Temple's inequality for a Coulomb-plus-quadratic potential in five dimensions

(a) A particle in five dimensions has H = −∇² + V with V = r²/2 − 1/r (ħ²/2m = 1). E₀ is its lowest energy. Enclose E₀ from the mean and variance of H in simple states, with a proved bound on the next level.
(b) As in (a), with V = r²/2 − 2/r.
(c) As in (a), with V = r²/2 − 6/r.

Bounds are rounded outwards (lower ones down, upper ones up), ρ is rounded down, and energy variances are rounded up. Gaps and percentages come from the rounded numbers as printed.

(a) The ground state has no node, so work among radial states. Here ∇²ψ = ψ″ + 4ψ′/r, with weight r⁴.

Let E₁ be the next level in this sector. The isotonic potential V₀ = 49r²/100 − 11/(16r²) has levels eₙ = (7/10)(4n + 9/2). Since
  r²(V − V₀ + 3/8) = r⁴/100 + 3r²/8 − r + 11/16 = (4/11)(r − 11/8)² + r⁴/100 + r²/88 ≥ 0
min–max gives E₁ ≥ 119/20 − 3/8 = 223/40.

If E₁ ≥ ρ, then (H − E₀)(H − ρ) ≥ 0, so a state of mean energy η < ρ and variance σ² gives Temple's bounds η − σ²/(ρ − η) ≤ E₀ ≤ η. Take ρ = 11/2.

For ψ = φ = e^(−3r/2), (H + 9/4)ψ = (r²/2 + 5/r)φ. Averaging over the normalized φ², ⟨rⁿ⁺¹⟩/⟨rⁿ⟩ = (n + 5)/3, so ⟨1/r²⟩ = 3/4, ⟨1/r⟩ = 3/4, ⟨r⟩ = 5/3, ⟨r²⟩ = 10/3 and ⟨r⁴⟩ = 560/27. Then
  (ψ, (H + 9/4)ψ) = ⟨r²/2 + 5/r⟩ = 5/3 + 15/4 = 65/12
  ‖(H + 9/4)ψ‖² = ⟨r⁴/4 + 5r + 25/r²⟩ = 140/27 + 25/3 + 75/4 = 3485/108
so η = −9/4 + 65/12 = 19/6 and σ² = 3485/108 − (65/12)² = 1265/432. Thus E₀ ≥ 19/6 − (1265/432)/(11/2 − 19/6) = 1927/1008 > 1.911.

For ψ = (1 + 4r)φ with φ = e^(−2r), (H − 3)ψ = (2r³ + r²/2 − 28r + 37 − 9/r)φ. Averaging over the normalized φ², ⟨rⁿ⁺¹⟩/⟨rⁿ⟩ = (n + 5)/4, so ⟨1/r²⟩ = 4/3, ⟨1/r⟩ = 1, ⟨r⟩ = 5/4, ⟨r²⟩ = 15/8, ⟨r³⟩ = 105/32, ⟨r⁴⟩ = 105/16, ⟨r⁵⟩ = 945/64 and ⟨r⁶⟩ = 4725/128. Then
  ‖ψ‖² = ⟨16r² + 8r + 1⟩ = 30 + 10 + 1 = 41
  (ψ, (H − 3)ψ) = ⟨8r⁴ + 4r³ − 223r²/2 + 120r + 1 − 9/r⟩ = 105/2 + 105/8 − 3345/16 + 150 + 1 − 9 = −23/16
  ‖(H − 3)ψ‖² = ⟨4r⁶ + 2r⁵ − 447r⁴/4 + 120r³ + 785r² − 2081r + 1873 − 666/r + 81/r²⟩ = 4725/32 + 945/32 − 46935/64 + 1575/4 + 11775/8 − 10405/4 + 1873 − 666 + 108 = 1485/64
so η = 3 + (−23/16)/41 = 1945/656 and σ² = (1485/64)/41 − (23/656)² < 0.565. Thus E₀ ≥ 1945/656 − 0.565/(11/2 − 1945/656) > 2.742.

So 2.742 ≤ E₀ ≤ 2.965, a gap of 11% of the kinetic energy (1.95). Numerically (uncertified) E₀ ≈ 2.8843. On the same scale the lower bounds 1.911 and 2.742 miss it by 50% and 7.3%, and the upper bounds 3.167 and 2.965 by 14% and 4.1%. Weinstein's η − σ, which is first order in σ, gives only E₀ ≥ 2.213 for the last state.

(b) The isotonic potential V₀ = 49r²/100 − 5/(4r²) has levels eₙ = (7/10)(4n + 4). Since
  r²(V − V₀ + 4/5) = r⁴/100 + 4r²/5 − 2r + 5/4 = (4/5)(r − 5/4)² + r⁴/100 ≥ 0
min–max gives E₁ ≥ 28/5 − 4/5 = 24/5.

Take ρ = 24/5.

For ψ = φ = e^(−3r/2), (H + 9/4)ψ = (r²/2 + 4/r)φ. Averaging over the normalized φ², ⟨rⁿ⁺¹⟩/⟨rⁿ⟩ = (n + 5)/3, so ⟨1/r²⟩ = 3/4, ⟨1/r⟩ = 3/4, ⟨r⟩ = 5/3, ⟨r²⟩ = 10/3 and ⟨r⁴⟩ = 560/27. Then
  (ψ, (H + 9/4)ψ) = ⟨r²/2 + 4/r⟩ = 5/3 + 3 = 14/3
  ‖(H + 9/4)ψ‖² = ⟨r⁴/4 + 4r + 16/r²⟩ = 140/27 + 20/3 + 12 = 644/27
so η = −9/4 + 14/3 = 29/12 and σ² = 644/27 − (14/3)² = 56/27. Thus E₀ ≥ 29/12 − (56/27)/(24/5 − 29/12) = 7961/5148 > 1.546.

For ψ = (1 + 2r)φ with φ = e^(−2r), (H − 2)ψ = (r³ + r²/2 − 12r + 14 − 2/r)φ. Averaging over the normalized φ², ⟨rⁿ⁺¹⟩/⟨rⁿ⟩ = (n + 5)/4, so ⟨1/r²⟩ = 4/3, ⟨1/r⟩ = 1, ⟨r⟩ = 5/4, ⟨r²⟩ = 15/8, ⟨r³⟩ = 105/32, ⟨r⁴⟩ = 105/16, ⟨r⁵⟩ = 945/64 and ⟨r⁶⟩ = 4725/128. Then
  ‖ψ‖² = ⟨4r² + 4r + 1⟩ = 15/2 + 5 + 1 = 27/2
  (ψ, (H − 2)ψ) = ⟨2r⁴ + 2r³ − 47r²/2 + 16r + 10 − 2/r⟩ = 105/8 + 105/16 − 705/16 + 20 + 10 − 2 = 29/8
  ‖(H − 2)ψ‖² = ⟨r⁶ + r⁵ − 95r⁴/4 + 16r³ + 154r² − 338r + 244 − 56/r + 4/r²⟩ = 4725/128 + 945/64 − 9975/64 + 105/2 + 1155/4 − 845/2 + 244 − 56 + 16/3 = 3035/384
so η = 2 + (29/8)/(27/2) = 245/108 and σ² = (3035/384)/(27/2) − (29/108)² < 0.514. Thus E₀ ≥ 245/108 − 0.514/(24/5 − 245/108) > 2.065.

So 2.065 ≤ E₀ ≤ 2.269, a gap of 9.4% of the kinetic energy (2.17). Numerically (uncertified) E₀ ≈ 2.1917. On the same scale the lower bounds 1.546 and 2.065 miss it by 30% and 5.8%, and the upper bounds 2.417 and 2.269 by 10% and 3.6%. Weinstein's η − σ, which is first order in σ, gives only E₀ ≥ 1.551 for the last state.

(c) The Coulomb potential V₀ = −12/r has levels eₙ = −36/(n + 2)². Since
  r(V − V₀ − 39/8) = r³/2 − 39r/8 + 6 = (1/2)r(r − 3/2)² + (3/2)(r − 2)² ≥ 0
min–max gives E₁ ≥ −4 + 39/8 = 7/8.

Take ρ = 7/8.

For ψ = φ = e^(−2r), (H + 4)ψ = (r²/2 + 2/r)φ. Averaging over the normalized φ², ⟨rⁿ⁺¹⟩/⟨rⁿ⟩ = (n + 5)/4, so ⟨1/r²⟩ = 4/3, ⟨1/r⟩ = 1, ⟨r⟩ = 5/4, ⟨r²⟩ = 15/8 and ⟨r⁴⟩ = 105/16. Then
  (ψ, (H + 4)ψ) = ⟨r²/2 + 2/r⟩ = 15/16 + 2 = 47/16
  ‖(H + 4)ψ‖² = ⟨r⁴/4 + 2r + 4/r²⟩ = 105/64 + 5/2 + 16/3 = 1819/192
so η = −4 + 47/16 = −17/16 and σ² = 1819/192 − (47/16)² = 649/768. Thus E₀ ≥ −17/16 − (649/768)/(7/8 + 17/16) = −1115/744 > −1.499.

For ψ = (1 + 5r/4)φ with φ = e^(−5r/2), (H + 1)ψ = (5r³/8 + r²/2 − 105r/16 + 6 − 1/r)φ. Averaging over the normalized φ², ⟨rⁿ⁺¹⟩/⟨rⁿ⟩ = (n + 5)/5, so ⟨1/r²⟩ = 25/12, ⟨1/r⟩ = 5/4, ⟨r⟩ = 1, ⟨r²⟩ = 6/5, ⟨r³⟩ = 42/25, ⟨r⁴⟩ = 336/125, ⟨r⁵⟩ = 3024/625 and ⟨r⁶⟩ = 6048/625. Then
  ‖ψ‖² = ⟨25r²/16 + 5r/2 + 1⟩ = 15/8 + 5/2 + 1 = 43/8
  (ψ, (H + 1)ψ) = ⟨25r⁴/32 + 5r³/4 − 493r²/64 + 15r/16 + 19/4 − 1/r⟩ = 21/10 + 21/10 − 1479/160 + 15/16 + 19/4 − 5/4 = −97/160
  ‖(H + 1)ψ‖² = ⟨25r⁶/64 + 5r⁵/8 − 509r⁴/64 + 15r³/16 + 12241r²/256 − 319r/4 + 393/8 − 12/r + 1/r²⟩ = 189/50 + 378/125 − 10689/500 + 63/40 + 36723/640 − 319/4 + 393/8 − 15 + 25/12 = 40273/48000
so η = −1 + (−97/160)/(43/8) = −957/860 and σ² = (40273/48000)/(43/8) − (97/860)² < 0.144. Thus E₀ ≥ −957/860 − 0.144/(7/8 + 957/860) > −1.186.

So −1.186 ≤ E₀ ≤ −1.112, a gap of 2.0% of the kinetic energy (3.79). Numerically (uncertified) E₀ ≈ −1.1303. On the same scale the lower bounds −1.499 and −1.186 miss it by 9.7% and 1.5%, and the upper bounds −1.062 and −1.112 by 1.8% and 0.48%. Weinstein's η − σ, which is first order in σ, gives only E₀ ≥ −1.493 for the last state.